Sturm sequences for 17 bosons that pair into molecules

Atoms a and molecules b are bosons with a†a + 2b†b = 17, and H = Ub†²b² + δb†b + g(b†a² + h.c.). Enclose the two lowest levels E₀ and E₁ for
  (a) U = −2, δ = −3, g = 2
  (b) U = 2, δ = −3, g = 2
  (c) U = 2, δ = 2, g = 3
  (d) U = 3, δ = −3, g = 2

Bounds are rounded outwards (lower ones down, upper ones up), and square roots are rounded up. Percentages come from the rounded numbers as printed, and are rounded up.

(a) In the states with k molecules, for k = 0 to 8, H is tridiagonal, and the squared element from k to k + 1 is cₖ = g²(k + 1)(17 − 2k)(16 − 2k). The diagonal is d = (0, −3, −10, −21, −36, −55, −78, −105, −136), and c = (1088, 1680, 1872, 1760, 1440, 1008, 560, 192). With √c ≤ (33, 41, 43.3, 42, 38, 31.8, 23.7, 13.9), Gershgorin gives E₀ ≥ −149.9. Gaussian elimination writes H − E as a sum of squares, weighted by the pivots q₀ = d₀ − E and qₖ₊₁ = dₖ₊₁ − E − cₖ/qₖ. By Sylvester's law of inertia, as many are negative as there are levels below E. They are exact fractions, shown rounded:
E | pivots (rounded) | levels below E
−143.1 | 143.10, 132.50, 120.42, 106.55, 90.58, 72.20, 51.14, 27.15, 0.03 | 0
−143 | 143.00, 132.39, 120.31, 106.44, 90.46, 72.08, 51.02, 27.02, −0.11 | 1
−121 | 121.00, 109.01, 95.59, 80.42, 63.11, 43.18, 19.66, −12.49, 0.38 | 1
−120.9 | 120.90, 108.90, 95.47, 80.29, 62.98, 43.04, 19.48, −12.85, −0.16 | 2
So −143.1 < E₀ < −143 and −121 < E₁ < −120.9. E₁ − E₀ is 22.1 to within 0.5%.

(b) The diagonal is d = (0, −3, −2, 3, 12, 25, 42, 63, 88), and c = (1088, 1680, 1872, 1760, 1440, 1008, 560, 192). With √c ≤ (33, 41, 43.3, 42, 38, 31.8, 23.7, 13.9), Gershgorin gives E₀ ≥ −86.3.
E | pivots (rounded) | levels below E
−72 | 72.00, 53.89, 38.82, 26.78, 18.29, 18.26, 58.79, 125.47, 158.47 | 0
−71 | 71.00, 52.68, 37.11, 23.55, 8.27, −78.14, 125.90, 129.55, 157.52 | 1
−42 | 42.00, 13.10, −88.29, 66.20, 27.41, 14.47, 14.36, 66.00, 127.09 | 1
−41 | 41.00, 11.46, −107.55, 61.41, 24.34, 6.83, −64.51, 112.68, 127.30 | 2
So −72 < E₀ < −71 and −42 < E₁ < −41. E₁ − E₀ is 30 to within 3.4%.

(c) The diagonal is d = (0, 2, 8, 18, 32, 50, 72, 98, 128), and c = (2448, 3780, 4212, 3960, 3240, 2268, 1260, 432). With √c ≤ (49.5, 61.5, 64.9, 63, 57, 47.7, 35.5, 20.8), Gershgorin gives E₀ ≥ −118.4.
E | pivots (rounded) | levels below E
−98 | 98.00, 75.02, 55.61, 40.26, 31.65, 45.62, 120.29, 185.53, 223.67 | 0
−97 | 97.00, 73.76, 53.75, 36.64, 20.93, −7.78, 460.66, 192.26, 222.75 | 1
−54 | 54.00, 10.67, −292.38, 86.41, 40.17, 23.34, 28.84, 108.31, 178.01 | 1
−53 | 53.00, 8.81, −367.99, 82.45, 36.97, 15.36, −22.68, 206.56, 178.91 | 2
So −98 < E₀ < −97 and −54 < E₁ < −53. E₁ − E₀ is 44 to within 2.3%.

(d) The diagonal is d = (0, −3, 0, 9, 24, 45, 72, 105, 144), and c = (1088, 1680, 1872, 1760, 1440, 1008, 560, 192). With √c ≤ (33, 41, 43.3, 42, 38, 31.8, 23.7, 13.9), Gershgorin gives E₀ ≥ −84.3.
E | pivots (rounded) | levels below E
−69 | 69.00, 50.23, 35.56, 25.35, 23.57, 52.91, 121.95, 169.41, 211.87 | 0
−68 | 68.00, 49.00, 33.71, 21.47, 10.04, −30.39, 173.17, 169.77, 210.87 | 1
−36 | 36.00, 2.78, −568.80, 48.29, 23.55, 19.86, 57.26, 131.22, 178.54 | 1
−35 | 35.00, 0.91, −1802.50, 45.04, 19.92, 7.72, −23.58, 163.75, 177.83 | 2
So −69 < E₀ < −68 and −36 < E₁ < −35. E₁ − E₀ is 33 to within 3.1%.